Moment hierarchy for the spin-1/2 anisotropic XY model on the J₁–J₂ triangular lattice, J = (1, −1), η = 0.5

Spins 1/2 with Pauli matrices X, Y, Z sit on the infinite J₁–J₂ triangular lattice. Its 2D cell has one site (A), and A(1,0) is A shifted by (1,0) cells. Each cell's six bonds form two symmetry classes:
class 1, J₁ = 1: A–A(1,0), A–A(0,1), A–A(1,−1) (first neighbours, making a connected net)
class 2, J₂ = −1: A–A(1,1), A–A(2,−1), A–A(1,−2) (second neighbours, making separate nets)
H = Σ J (XᵢXⱼ + η YᵢYⱼ) counts each bond once, with η = 0.5. Bound the ground-state energy per site, e.

Bounds and proved ranges are rounded outwards (lower ends down, upper ends up). Gaps and percentages come from the printed numbers.

Let x₁, x₂ be the means of ⟨XX⟩ over each class and y₁, y₂ those of ⟨YY⟩ over each class. Then e = 3x₁ − 3x₂ + 1.5 y₁ − 1.5 y₂. One bond splits into blocks with ZZ = −1 and 1, with levels −1.5, 1.5, −0.5, 0.5. Term by term, e ≥ −6 × 1.5 = −9.0000.

Any state bounds e from above. These repeat a unit along the given cell vectors, perhaps with commuting or disjoint gates on top, so that interval arithmetic can evaluate them on the infinite lattice.
optimized unit | repeated by | e ≤
three unentangled spins | (1,1) (1,−2) | −4 + 10⁻⁶
three spins with 18 commuting gates exp(−iθSᶻSᶻ), one a bond, in local axes | (1,1) (1,−2) | −4.0625
one 15-site cluster | (3,−3) (1,4) | −4.0337
one 15-site cluster joined by three 4-site and one 3-site gate | (3,−3) (1,4) | −4.0484

The matrix ⟨P†Q⟩ over any list of operators is positive semidefinite in every state. A ground state averaged over symmetries keeps its energy, so entries can be equated under translations and 12 point operations, and many vanish or coincide by spin symmetries and time reversal. Optimizing over the remaining entries, or moments, is a semidefinite program, whose dual certificate is verified in interval arithmetic. The list is centred on A, with 1 included, and reach is the sum of an operator's sites' distances from the centre, in bonds. For example, with A, A(1,0), A(1,1), A(−1,0) as sites 0 to 3, the matrix's real part includes
P \ Q | X₀ | X₁ | X₂ | iZ₀Y₂ | iZ₀Y₃
X₀ | 1 | x₁ | x₂ | y₂ | y₁
X₁ | x₁ | 1 | x₁ | 0 | 0
X₂ | x₂ | x₁ | 1 | −⟨Z₀Z₂⟩ | 0
iZ₀Y₂ | y₂ | 0 | −⟨Z₀Z₂⟩ | 1 | ⟨Y₂Y₃⟩
iZ₀Y₃ | y₁ | 0 | 0 | ⟨Y₂Y₃⟩ | 1

rung | operators added (how many) | moments | e ≥ | relative gap to −4.0625 | uncertified x₁, x₂, y₁, y₂ | seconds
1 | X, Y, Z to reach 1 (39); H's own bond strings to reach 1 (24) | 18 | −4.7202 | 16% | −0.47, 0.94, −0.11, 0.22 | <0.1
2 | X, Y, Z to reach 4 (471); H's own bond strings to reach 3 (228) | 615 | −4.3599 | 7.3% | −0.33, 0.84, −0.19, 0.37 | 2
3 | other Pauli strings on bonds to reach 2 (294) | 1196 | −4.0947 | 0.79% | −0.33, 0.96, −0.06, 0.09 | 5
4 | X, Y, Z to reach 5 (723); H's own bond strings to reach 4 (384); other Pauli strings on bonds to reach 3 (798) | 2909 | −4.0929 | 0.75% | −0.33, 0.96, −0.06, 0.09 | 34

Starting from rung 3's −4.0947, each group of operators is either dropped or extended by one shell, and the extensions' gains were used to choose rung 4:
operators | e ≥ if dropped | next reach (how many) | moments | e ≥ if extended
X, Y, Z | −4.1488 | 5 (723) | 1286 | −4.0934
H's own bond strings | −4.5437 | 4 (384) | 1655 | −4.0947
other Pauli strings on bonds | −4.3599 | 3 (798) | 2334 | −4.0935
Dropping H's own bond strings costs most, 0.449 or 1394% of that rung's gap.

Rung 4 raises the −9.0000 found by hand to −4.0929, with a separate certificate that isn't printed. So −4.0929 ≤ e ≤ −4.0625, which is 0.0625 to 0.0929 below the unentangled state's −4. Diagonalizing 16 sites with periods (4,−4) (1,3) gives an uncertified −2.8332, which the upper bound rules out for the infinite lattice. Minimizing and maximizing a mean under rung 3 and e ≤ −4.0625 bounds it too.
symmetry-averaged mean | rung 4, uncertified | best trial state | proved range
x₁ | −0.332 | −0.330 | −0.334 to −0.320
x₂ | 0.959 | 0.980 | 0.885 to 0.994
y₁ | −0.057 | −0.037 | not run
y₂ | 0.088 | 0.051 | 0.024 to 0.184
XX on A–A(2,0) (2 steps) | −0.331 | not run | −0.348 to −0.310
XX on A–A(2,1) (2 steps) | −0.331 | not run | −0.357 to −0.310
XX on A–A(3,1) (3 steps) | −0.331 | not run | −0.375 to −0.294
XX on A–A(4,0) (3 steps) | −0.331 | not run | not run
XX on A–A(5,0) (4 steps) | −0.331 | not run | not run

At other values of η, rung 3 and a state with commuting gates, its repeating unit and angles chosen afresh for each row, give these bounds, beside the rung's uncertified means:
η | e ≥ | e ≤ | relative gap | x₁ | x₂ | y₁ | y₂ | XX on A–A(2,0)
−0.1 | −4.0030 | −4.0021 | 0.022% | −0.33 | 1.00 | 0.01 | −0.01 | −0.33
0.1 | −4.0032 | −4.0022 | 0.025% | −0.33 | 1.00 | −0.01 | 0.01 | −0.33
0.3 | −4.0303 | −4.0214 | 0.22% | −0.33 | 0.99 | −0.03 | 0.04 | −0.33
0.7 | −4.2409 | −4.1283 | 2.7% | −0.32 | 0.82 | −0.14 | 0.26 | −0.32
0.9 | −4.5768 | −4.4211 | 3.5% | −0.28 | 0.61 | −0.23 | 0.47 | −0.28
1.3 | −5.6359 | −5.4486 | 3.4% | −0.18 | 0.34 | −0.31 | 0.74 | −0.15